Counting the vibrational levels of ¹³⁷Ba²⁺–⁴He

Let ρ = r/(2.8 Å) > 0 be the scaled separation in ¹³⁷Ba²⁺–⁴He, and u = 1/ρ. Without rotation, in cm⁻¹,

H = −B d²/dρ² + V, B = 0.5529, V = −600u⁴ − 1015u⁶ + 566u⁸ + 432u¹⁰.

B belongs to the reduced mass 3.889 daltons. V was fitted to counterpoise-corrected CCSD(T) energies in a diffuse triple-zeta basis from 2.4 to 6.3 Å (rms error 1% of the depth), so its coefficients are not the true long-range constants. The rounded numbers define H, whose continuum starts at 0.

Bound the number N of negative eigenvalues, and the scattering length of this model. All claims are about this model, not about experiment.

Bounds on the scattering length, and figures marked "at least" or "at most", are rounded outwards (lower ones down, upper ones up).

The substitution ψ(ρ) = ρφ(u) turns ⟨H⟩/B into ∫(φ′² + qφ²)du, where bound states have φ(0) = 0, and

q = V/(Bu⁴) ≈ −1085 − 1836u² + 1024u⁴ + 781.3u⁶.

The long tail is now a finite well, since q ≥ 0 beyond u ≈ 1.14246. Bargmann's bound is the integral of u|q| over that well, about 708.2 + 781.85 − 379.37 − 283.45 = 827.23, so N ≤ 827.

The curve Au⁶ − Cu⁴ is solvable at zero energy, by u·exp(−√(A/B)u²/2) times Laguerre polynomials, and gains a level each time C/√(AB) passes 3, 7, 11, …. It lies under V for A = 920 and C = 1571, as 971 − 1935u² + 566u⁴ + 432u⁶ ≥ 0. Then C/√(AB) = 69.66, so N ≤ 17.

By Sturm's oscillation theorem, N is the number of nodes of the solution of φ″ = qφ that decays into the repulsive wall; it need not vanish at u = 0. Enclose q between staircases and integrate from a point beyond which q ≥ 0. The higher staircase, started with φ = 0, raises H and can only lose nodes. The lower one, started with φ′ = 0, can only gain them. On 8 steps of 0.15, with the phase 0.15√(−q) of each step in units of π:

u | q at most | phase | nodes so far | q at least | phase | nodes so far
1.2 to 1.05 | 730 | – | 0 | −820 | 1.37 | 1
1.05 to 0.9 | −810 | 1.36 | 1 | −1490 | 1.84 | 3
0.9 to 0.75 | −1480 | 1.84 | 3 | −1660 | 1.95 | 5
0.75 to 0.6 | −1570 | 1.89 | 5 | −1660 | 1.95 | 7
0.6 to 0.45 | −1400 | 1.79 | 7 | −1580 | 1.90 | 9
0.45 to 0.3 | −1240 | 1.68 | 8 | −1410 | 1.79 | 11
0.3 to 0.15 | −1120 | 1.60 | 10 | −1250 | 1.69 | 12
0.15 to 0 | −1080 | 1.57 | 11 | −1130 | 1.61 | 14

These staircases give 11 ≤ N ≤ 14. Once the two counts agree, no level crosses zero between the staircases, and the scattering length −2.8φ′(0)/φ(0) Å lies between theirs. Starting from u = 1.4:

steps | N | scattering length (Å) | time
16 | 12 to 13 | no bound | 20 ms
64 | 12 to 13 | no bound | 80 ms
256 | 13 | [154, 333] | 10 ms
1024 | 13 | [197, 237] | 50 ms
4096 | 13 | [210.6, 220.6] | 200 ms
16384 | 13 | [214.2, 216.8] | 900 ms

So ¹³⁷Ba²⁺–⁴He has exactly 13 vibrational levels in this model. Bargmann's integral is 63.6 times that, and the solvable curve has 4 too many. The semiclassical count, the integer part of ∫√(−q)du/π + 1/4 = 13.130, is right. Gribakin and Flambaum's estimate of the length is −92.2381 tan 12.6296590π = 213.778 Å, which is too low by at least 0.42 Å. Some other isotopes, with 16384 steps:

pair | B | semiclassical | N | scattering length (Å)
¹³⁶Ba²⁺–³He | 0.7286 | 11.47 | 11 | [7.79, 8.09]
¹³⁷Ba²⁺–³He | 0.7286 | 11.47 | 11 | [7.79, 8.09]
¹³⁸Ba²⁺–³He | 0.7286 | 11.47 | 11 | [7.79, 8.09]
¹³⁸Ba²⁺–⁴He | 0.5528 | 13.13 | 13 | [212.1, 214.6]

Gaps and ratios use the printed bounds unless stated. Intermediate decimals and uncertified values are each rounded from full precision.